Two electrons in a harmonic trap with a dimple, in one dimension

Two electrons (ħ = m = 1) move in the continuum on the whole line, in the potential v(x) = 0.5x² − 2 exp(−(x − 1)²/0.25). They have the softened Coulomb repulsion w(r) = 1/√(r² + 1). E is the lowest singlet, and E′ the lowest triplet.

Bounds, including those on v, orbital energies and Onsager's cost, are rounded outwards (lower ones down, upper ones up); a tiny safety margin can shift even round values. Gaps and the percentage recovered come from the printed numbers.

Cutting the line at ±5 with Neumann conditions can only lower E, and v ≥ 12.499 outside. With one or two electrons out there, their repulsion dropped and the rest bounded as below, the energy is at least −0.206 + 12.499 = 12.293 or 2 × 12.499 = 24.998. So a lower bound for |x| < 5 holds on the whole line, up to 12.293.

Inside the cuts, orbitals 1 to 4 have energies of at least −0.206, 1.044, 2.257, 3.299. Dropping w gives E ≥ −2 × 0.206 = −0.412.

Onsager: w is positive definite, so the two electrons with countercharges 0.9 and 0.9 at 0.25 and 1 have energy ≥ 0, self-terms included. In place of their repulsion, v gains 0.9w(|x − 0.25|) + 0.9w(|x − 1|), at a cost of ½(2 + 0.9² + 0.9²)w(0) + 0.81w(0.75) ≤ 2.459. The new levels inside the cuts give E ≥ 2 × 1.328 − 2.459 = 0.197, recovering 74% of w's effect (about 0.822).

A preliminary trial state gives E ≤ 0.41. Bazley's inequality w ≥ P[P(w + c)⁻¹P]⁻¹P − c holds for any projection P and shift c > 0. If P keeps the orbital products with energy under the cutoff 0.41 + c, all others stay at or above 0.41, and a finite matrix gives the bound. For the orbitals (1,1) alone, ⟨w⟩ ≈ 0.832 would become 1/0.4310 − 1.5 ≈ 0.820 at c = 1.5. The cutoff 1.91 keeps (1,1) and (1,2), where 1/(w + 1.5) ≈ [[0.431, −0.014], [−0.014, 0.452]]. From unrounded entries and orbital energies, H becomes [[0.412, 0.071], [0.071, 1.551]], which gives 0.407. The final trial state's main configurations in the first eight orbitals have these uncertified weights.
orbitals | energy | in that matrix's lowest state | in the final trial state
(1,1) | −2 × 0.206 = −0.412 | 0.9962 | 0.9933
(1,2) | −0.206 + 1.044 = 0.838 | 0.0038 | 0.0039
(2,2) | 2 × 1.044 = 2.088 | left out | 0.0013
(1,3) | −0.206 + 2.257 = 2.051 | left out | 0.0009
(1,4) | −0.206 + 3.299 = 3.093 | left out | 0.0003
all others | – | under 0.0005 | 0.0003

Rayleigh–Ritz with walls at ±5 gives upper bounds, and gaps are relative to w's effect, 0.822.
c | cutoff | Neumann states | lower | upper | gap | time
1.5 | 1.91 | 2 | 0.4072 | 0.4171 | 1.2% | 20 ms
3 | 3.41 | 6 | 0.4092 | 0.4104 | 0.15% | 20 ms
7 | 7.41 | 18 | 0.40965 | 0.40977 | 0.015% | 20 ms
15 | 15.41 | 68 | 0.4096793 | 0.4096846 | 0.00064% | 30 ms
So 0.4096793 ≤ E ≤ 0.4096846. The trial state has ⟨w⟩ ≈ 0.808 and largest natural occupations 1.997, 0.003, under 0.001, under 0.001.

The same method encloses the other state.
state | bound without w (inside the cuts) | main orbitals and weight | lower | upper | minus E
lowest triplet | 0.838 | (1,2), 99% | 1.3999978 | 1.4000010 | [0.9903132, 0.9903217]

Other repulsions give:
w | E | E′ − E
0.1/√(r² + 1) | [−0.32768, −0.32767] | [1.22360, 1.22362]
0.25/√(r² + 1) | [−0.20346, −0.20345] | [1.18465, 1.18467]
0.5/√(r² + 1) | [0.00246, 0.00247] | [1.11973, 1.11975]
1.5/√(r² + 1) | [0.80963, 0.80964] | [0.86250, 0.86252]